Stability against breakup of a trion on a neutral donor with hole mass 50 and electron mass 1

Five point charges move in continuous three-dimensional space, with H = Σ pᵢ²/2mᵢ + Σᵢ<ⱼ qᵢqⱼ/rᵢⱼ and ħ = 1. Particles 1 to 5 have charges +1, +1, −1, −1, −1 and masses ∞, 50, 1, 1, 1. E is the bottom of the spectrum. No exclusion principle is imposed, as if identical particles were bosons or all had different internal states. Labels such as 13 name groups of particles. Is there a bound state, and by how much?

All bounds are rounded outwards (lower ones down, upper ones up), with T and the required −V rounded up. Percentages come from the printed numbers and, except the first trial function's, are rounded down.

By the HVZ theorem the continuum starts at the lowest breakup into two fragments. A trial energy proves binding only against lower bounds on those. A fragment with no attraction counts as 0, and a pair with attraction −g/r and ν = 1/mᵢ + 1/mⱼ has −g²/(2ν). Triples are bounded below by a verified local energy (Barta) or by their pairs, and quadruples by a splitting into triples or by H₂'s clamped-nuclei curve. Upper bounds come from Gaussians or from their own breakups. Rounded outwards:
13, 14, 15: g = 1, ν = 1, energy −0.5
23, 24, 25: g = 1, ν = 1.02, energy [−0.49020, −0.49019]
123, 124, 125: [−0.57779, −0.57655], at least 15% below its pair 13
134, 135, 145: [−0.53050, −0.52774], at least 5.5% below its pair 13
234, 235, 245: [−0.52023, −0.51679], at least 5.4% below its pair 23
1234, 1235, 1245: [−1.13380, −1.12431]
1345: [−0.75114, −0.52774]
2345: [−0.73663, −0.51679]

The breakups, up to symmetry, are:
fragments | their charges | energy
1234 + 5 | 0, −1 | [−1.13380, −1.12431]
134 + 25 | −1, 0 | [−1.02070, −1.01793]
234 + 15 | −1, 0 | [−1.02023, −1.01679]
123 + 45 | +1, −2 | [−0.57779, −0.57655]
1345 + 2 | −2, +1 | [−0.75114, −0.52774]
2345 + 1 | −2, +1 | [−0.73663, −0.51679]
345 + 12 | −3, +2 | 0
The lowest is 1234 + 5.

A first trial function is exp(−Σ aᵢⱼrᵢⱼ²), with a₁₃ = a₁₄ = a₁₅ = 0.076, a₂₃ = a₂₄ = a₂₅ = 0.074 and the rest zero. Its kinetic energy is (3/2)Σaν ≈ (3/2)(3 × 0.076 × 1 + 3 × 0.074 × 1.02) ≈ 0.682. Each ⟨1/r⟩ is √(8/(πΩ)), where Ω is the pair's resistance in a network of conductances aᵢⱼ: Ω₁₂ = 8.890, Ω₁₃ = Ω₁₄ = Ω₁₅ = 8.830, Ω₂₃ = Ω₂₄ = Ω₂₅ = 8.949, Ω₃₄ = Ω₃₅ = Ω₄₅ = 13.33. The potential energy is 0.5352 − 3 × 0.5370 − 3 × 0.5334 + 3 × 0.4371 ≈ −1.365. The total, about −0.683, is 40% short of −1.13380.

Sums of such Gaussians, symmetrized and with every aᵢⱼ locally optimized as a random search adds terms, under a growing cap on their widths, give in ball arithmetic the upper bounds U. Margins are relative, and rounded down.
Gaussians | U | margin below −1.13380 | below −1.12431 (no proof) | seconds
1 | −0.948 | −16.4% | −15.7% | 0.03
4 | −1.137 | 0.282% | 1.12% | 0.3
12 | −1.196 | 5.48% | 6.37% | 0.9
35 | −1.21611 | 7.25% | 8.16% | 2.2
100 | −1.22060 | 7.65% | 8.56% | 6.3
300 | −1.22155 | 7.73% | 8.64% | 38

U first passes −1.13380 with four Gaussians. The system is bound, by at least 0.0877. A separate splitting of H into triples gives E ≥ −2.3538, so the binding energy is at most 1.23.

In the last trial state (⟨1/r⟩ is rounded so as to raise the energy, and ⟨r⟩ is uncertified):
pairs | qᵢqⱼ | ⟨1/r⟩ | ⟨r⟩ | ⟨r⟩ of the pair alone
12 | +1 | 0.67467 | 1.57 | –
13, 14, 15 | −1 | 0.74634 | 2.06 | 1.50
23, 24, 25 | −1 | 0.73746 | 2.07 | 1.53
34, 35, 45 | +1 | 0.44454 | 3.00 | –
Its potential energy is thus V ≤ −2.4431, and its kinetic energy is found to be T ≤ 1.5117/m₂ + 0.39713/m₃ + 0.39713/m₄ + 0.39713/m₅. For other masses the same state, best dilated, gives E ≤ −V²/(4T). That proves binding if it's below each breakup whose fragments don't have opposite charges, since a 1/r tail binds any that do. For a fragment of three or more, lighter particles keep the lower bound, and ones f times as heavy at worst multiply it by f. For example:
change | T | E ≤ | those breakups ≥ | verdict
m₂ × 0.5 | 1.2519 | −1.1919 | −1.1338 (1234 + 5) | bound
m₂ × 0.9 | 1.2250 | −1.2181 | −1.1338 (1234 + 5) | bound
m₂ × 1.1 | 1.2189 | −1.2242 | −1.2472 (1234 + 5) | undecided
m₂ × 2 | 1.2066 | −1.2366 | −2.2676 (1234 + 5) | undecided
m₃ × 0.5 | 1.6188 | −0.9217 | −1.1338 (1234 + 5) | undecided
m₃ × 0.9 | 1.2658 | −1.1788 | −1.1338 (1234 + 5) | bound
m₃ × 1.1 | 1.1856 | −1.2585 | −1.2472 (1234 + 5) | bound
m₃ × 2 | 1.0231 | −1.4584 | −2.2676 (1234 + 5) | undecided
m₃, m₄ and m₅ × 0.5 | 2.4131 | −0.6183 | −1.1338 (1234 + 5) | undecided
m₃, m₄ and m₅ × 0.9 | 1.3541 | −1.1019 | −1.1338 (1234 + 5) | undecided
m₃, m₄ and m₅ × 1.1 | 1.1134 | −1.3402 | −1.2472 (1234 + 5) | bound
m₃, m₄ and m₅ × 2 | 0.62593 | −2.3839 | −2.2676 (1234 + 5) | bound
At the original masses it's enough that −V ≥ 2.3539 > √(4 × 1.2217 × 1.13380). The repulsions add up to at most 2.009 and can only raise thresholds, so they could all be 4.4% stronger.